Quantum bond vibrations in benzocyclobutadiene, C₈H₆

In a Su–Schrieffer–Heeger model without Coulomb terms, 8 π electrons in all, each of spin ½, move on 8 carbon atoms, bonded along 1–2–3–4–5–6–7–8–1, 4–7. The one-electron matrix h has −t on each of the 9 bonds, and each t is the coordinate of its own untruncated oscillator, with the potential (t − 1)²/κ and the quantum ω. In units of an unstrained bond's hopping, κ = 0.4 and ω = 0.1. Enclose the ground energy E, counted from the free oscillators' zero-point energy.

Bounds are rounded outwards (lower ones down, upper ones up), and both terms of a bond's energy are rounded so as to lower it. The tables' gaps come from the printed numbers.

At t = 1, det(x + h) = (x⁴ + 3x³ − 4x − 1)(x⁴ − 3x³ + 4x − 1). The occupied Hückel levels are −2.356, −1.477, −1.095, −0.262, which before rounding give −10.381. A Lewis structure that doubles 1–8, 2–3, 4–7, 5–6, at t = 1.4, gives E ≤ −4·2.4 = −9.6.

At any geometry the electrons' energy is at least −tr|X|, with X = h − μ, and tr|X| ≤ tr(A + XA⁻¹X)/2 for every matrix A > 0. That is quadratic in the t's, so H lies above a set of softened harmonic oscillators. For μ = 0 and a diagonal A, each atom adds −A/2. A bond gains −ct², with c the mean of 1/A on its two atoms, and its ground energy is −c/(1 − κc) + (ω/2)(√(1 − κc) − 1).
A = 1.9, as in McClelland's bound, gives E ≥ −8·0.95 − 9(0.6667 + 0.0056) = −13.6507. Better, take A = 1.8 on the six atoms with two bonds and 2.2 on the two atoms with three bonds:
four bonds of type 2–2: c = 5/9, 1 − κc = 7/9, energy −0.7143 − 0.006
four bonds of type 2–3: c = 50/99, 1 − κc = 79/99, energy −0.633 − 0.0054
one bond of type 3–3: c = 5/11, 1 − κc = 9/11, energy −0.5556 − 0.0048
So E ≥ −(6·1.8 + 2·2.2)/2 − 4·0.7203 − 4·0.6384 − 1·0.5604 = −13.5952.

From above, relaxing the bonds to t = 1 + κp, with p the bond order, moves the levels to −2.87, −1.84, −1.35, −0.53, at an elastic cost of 1.405. From the unrounded levels, that determinant gives E ≤ −11.770, and mixing in states with one phonon and one electron–hole pair gives E ≤ −11.789 (20 ms). The unrounded levels' HOMO–LUMO gap goes from 0.525 to 1.063. The tables give upper minus lower bound relative to the upper bound's gain over Hückel, here 1.408. The choice A = |X|, with μ at the Fermi level, makes the inequality exact at one geometry. At the relaxed one its diagonal is 1.65, 1.65, 1.65, 1.82, 1.47, 1.47, 1.82, 1.65. The first two rows are worked above, and each later bound is a separate certificate with a full matrix A.
A | E ≥ | gap
a number | −13.6507 | 132%
by number of bonds | −13.5952 | 128%
|X| with every t ≈ 1.23 | −31.900 | 1428%
|X| at the relaxed geometry | −11.861 | 5.1%
optimized (5 ms) | −11.860 | 5.0%

At the relaxed geometry the comparison potential touches the true one and is convex, so for classical nuclei that geometry is the global minimum (to 10⁻⁶ in energy). The optimized A leaves frequencies of 0.62, 0.76, 0.77, 0.78, 0.81, 0.83, 0.87, 0.88, 0.91 times ω. Against the determinant it loses 0.090, 1.1% of that in the potential's minimum and 98.9% in zero-point energy, while the phonon admixture gains 0.019. Uncertified:
bonds | Hückel p | relaxed t | mean t in the lower bound
1–2, 3–4, 7–8 | 0.73 | 1.29 | 1.29
1–8, 2–3 | 0.56 | 1.23 | 1.23
4–5, 6–7 | 0.21 | 1.07 | 1.08
4–7 | 0.55 | 1.22 | 1.22
5–6 | 0.90 | 1.37 | 1.36

one change | range of relaxed t | E ≥, relaxed A | E ≥, optimized A | E ≤ | gap
ω = 0.03 | as above | −11.798 | −11.798 | −11.776 | 1.6%
ω = 0.3 | as above | −12.040 | −12.032 | −11.822 | 15%
ω = 0.5 | as above | −12.220 | −12.197 | −11.851 | 24%
ω = 1 | as above | −12.668 | −12.585 | −11.907 | 44%
κ = 0.1 | 1.02 to 1.09 | −10.755 | −10.755 | −10.731 | 6.9%
κ = 0.2 | 1.04 to 1.18 | −11.125 | −11.124 | −11.082 | 6.0%
κ = 0.3 | 1.05 to 1.28 | −11.493 | −11.493 | −11.435 | 5.5%
κ = 1.2 | 1.15 to 2.16 | −14.799 | −14.797 | −14.655 | 3.3%
κ = 1.5 | 1.18 to 2.45 | −15.904 | −15.902 | −15.741 | 3.0%